Temple's bound by hand for the lowest S level of charges −1, −2, +5 with masses 8, 1, 32

Particles 1, 2 and 3 have charges −1, −2, +5 and masses 8, 1, 32, and move in continuous space. With ħ = 1,
H = p₁²/16 + p₂²/2 + p₃²/64 − 5/r₁ − 10/r₂ + 2/r₁₂,
where r₁ and r₂ are measured from particle 3 and p₃ = −p₁ − p₂.
The S sector has L = 0 and even parity. Its continuum starts at E∞ = −80, the 1s energy of the pair (1, 3), whose reduced mass is 6.4. Enclose its lowest level E₁ with a single exponential, relative to the binding energy B = E∞ − E₁.

Bounds are rounded outwards (lower ones down, upper ones up). Gaps and the final percentages come from the printed numbers.

Removing the recoil. Particle 3's kinetic energy and a share of particle 1's attraction form a hydrogenic problem, so p₃²/64 − 1/r₁ ≥ −32 × 1²/2. That leaves an atom with a fixed centre:
H ≥ H′ = p₁²/16 + p₂²/2 − 4/r₁ − 10/r₂ + 2/r₁₂ − 16

The next level. Removing the positive term 2/r₁₂ lowers the first levels to −130 (1s1s), −92.5 (1s2s) and −770/9 (1s3s). On 1s1s and 1s2s, r₁₂ has the matrix D ≈ [0.1590, −0.05409; −0.05409, 0.6023], and by Cauchy–Schwarz 1/r₁₂ is at least the operator that is D⁻¹ on them and 0 elsewhere (Bazley's projection). Adding 2D⁻¹ to their energies gives [−117.025, 1.165; 1.165, −89.075], with eigenvalues −117.07 and −89.03. 1s3s and the higher states stay put, so, rounding down, E₂ ≥ −89.1. With no level in between, (H − E₁)(H + 89.1) ≥ 0, which is Temple's E₁ ≥ ⟨H⟩ − σ²/(−89.1 − ⟨H⟩) for a state with ⟨H⟩ < −89.1 and variance σ².

An uncorrelated function. Take φ = exp(−32r₁ − 8.5r₂), with θᵢ the angle at particle i:
Hφ/φ ≈ −117.2539 − 1.2344/r₂ + 2/r₁₂ − 8.5 cos θ₃.
Here ⟨1/r₂⟩ = 8.5, ⟨1/r₁₂⟩ ≈ 7.8298 and ⟨cos θ₃⟩ = 0, so ⟨H⟩ ≈ −117.2539 − 10.4924 + 15.6596 = −112.0867, which rounds up to −112.086. Also ⟨1/r₁₂²⟩ ≈ 111.74, ⟨1/r₂²⟩ = 144.5, ⟨1/(r₂r₁₂)⟩ = 670480/6561, ⟨cos² θ₃⟩ = 1/3 and ⟨cos θ₃/r₁₂⟩ ≈ 1.1137. The covariances of 1/r₂, 1/r₁₂ and cos θ₃ are
[72.3, 35.6, 0; 35.6, 50.4, 1.11; 0, 1.11, 0.333].
Weighted by the coefficients in Hφ/φ, the diagonal gives 110 + 202 + 24 and the cross terms −214, so σ² ≈ 122. Subtracting 122/22.986 gives −117.40 ≤ E₁ ≤ −112.086.

A correlated function. Take φ = exp(−32r₁ − 9.5r₂ + 1.05r₁₂):
Hφ/φ = −127.1553125 − 0.203125/r₂ + 0.81875/r₁₂ + 4.2 cos θ₁ + 9.975 cos θ₂ − 9.5 cos θ₃.
Here ⟨1/r₂⟩ ≈ 8.5324679, ⟨1/r₁₂⟩ ≈ 7.7038615, ⟨cos θ₁⟩ ≈ 0.27355817, ⟨cos θ₂⟩ ≈ 0.92145910 and ⟨cos θ₃⟩ ≈ −0.030235377, so ⟨H⟩ ≈ −127.1553125 − 1.7331575 + 6.3075366 + 1.1489443 + 9.1915545 + 0.2872361 = −111.9531985, which rounds up to −111.953198. The covariances of 1/r₂, 1/r₁₂, cos θ₁, cos θ₂ and cos θ₃ are
[74.52440, 35.14694, 1.098342, −0.8197097, 0.02689673; 35.14694, 47.65901, −0.1826636, −0.6152878, 1.098342; 1.098342, −0.1826636, 0.3107555, −0.01922774, −0.2854746; −0.8197097, −0.6152878, −0.01922774, 0.03346756, −0.02561593; 0.02689673, 1.098342, −0.2854746, −0.02561593, 0.3314575].
Weighted by the coefficients in Hφ/φ, the diagonal gives 3.0749 + 31.9483 + 5.4817 + 3.3300 + 29.9140 and the cross terms −12.5068, so σ² ≈ 61.2421. Subtracting 61.2421/22.853198 gives −114.634 ≤ E₁ ≤ −111.953198.

For scale, a separate calculation with 91 Hylleraas terms gives −112.29178 ≤ E₁ ≤ −112.29129, whose upper end gives B ≈ 32.3. These are several choices of exp(−αr₁ − βr₂ + γr₁₂), some tuned on a coarse grid:
choice | α, β, γ | E₁ ≤ | σ² | E₁ ≥ | gap/B
hydrogenic | 32, 9.6969…, 0 | −110.944 | 227.6 | −121.37 | 0.32
tuned for ⟨H⟩ at γ = 0 | 31.5, 8, 0 | −112.160 | 142.5 | −118.34 | 0.19
tuned for Temple at γ = 0 | 32, 8.5, 0 | −112.086 | 122 | −117.40 | 0.16
tuned for ⟨H⟩ | 31.5, 8, −0.05 | −112.163 | 147.2 | −118.55 | 0.20
tuned for Temple | 32, 9.5, 1.05 | −111.953198 | 61.2421 | −114.634 | 0.083
exact cusps | 32, 9.6969…, 16/9 | −111.755 | 98.53 | −116.105 | 0.13

One more term, ψ = (1 + t f) exp(−32r₁ − 9.5r₂ + 1.05r₁₂), with t chosen for the lower bound:
f | t | E₁ ≤ | σ² | E₁ ≥ | gap/B
r₁₂² | −1.5 | −111.642 | 59.18 | −114.268 | 0.081
r₁r₂ cos θ₃ | 7.9 | −112.1741 | 21.874 | −113.123 | 0.029
(r₁ − r₂)² | 0.66 | −112.008 | 58.08 | −114.544 | 0.079
r₂ | 0.16 | −112.003 | 58.6 | −114.562 | 0.079
r₂² | 3 | −111.80707 | 55.404 | −114.248 | 0.076
The table leaves out f = r₁₂, r₁r₂, r₁ and (r₁₂ − r₂), each of which removes under 3% of the lower bound's error. For f = r₁r₂ cos θ₃, in Lehmann's form, E₁ ≥ −89.1 + ‖(H + 89.1)ψ‖²/⟨ψ|H + 89.1|ψ⟩ ≈ −89.1 − (583.51 − 7.5686t + 0.46446t²)/(22.853 + 0.049711t − 0.0038099t²), which at t = 7.9 is at least −113.123.

Measured from −112.29129, that function's upper bound is 0.36% of B higher and its lower bound 2.6% lower, against 55% without repulsion. Bazley's small matrix itself gives E₁ ≥ −117.1, which is 15% lower.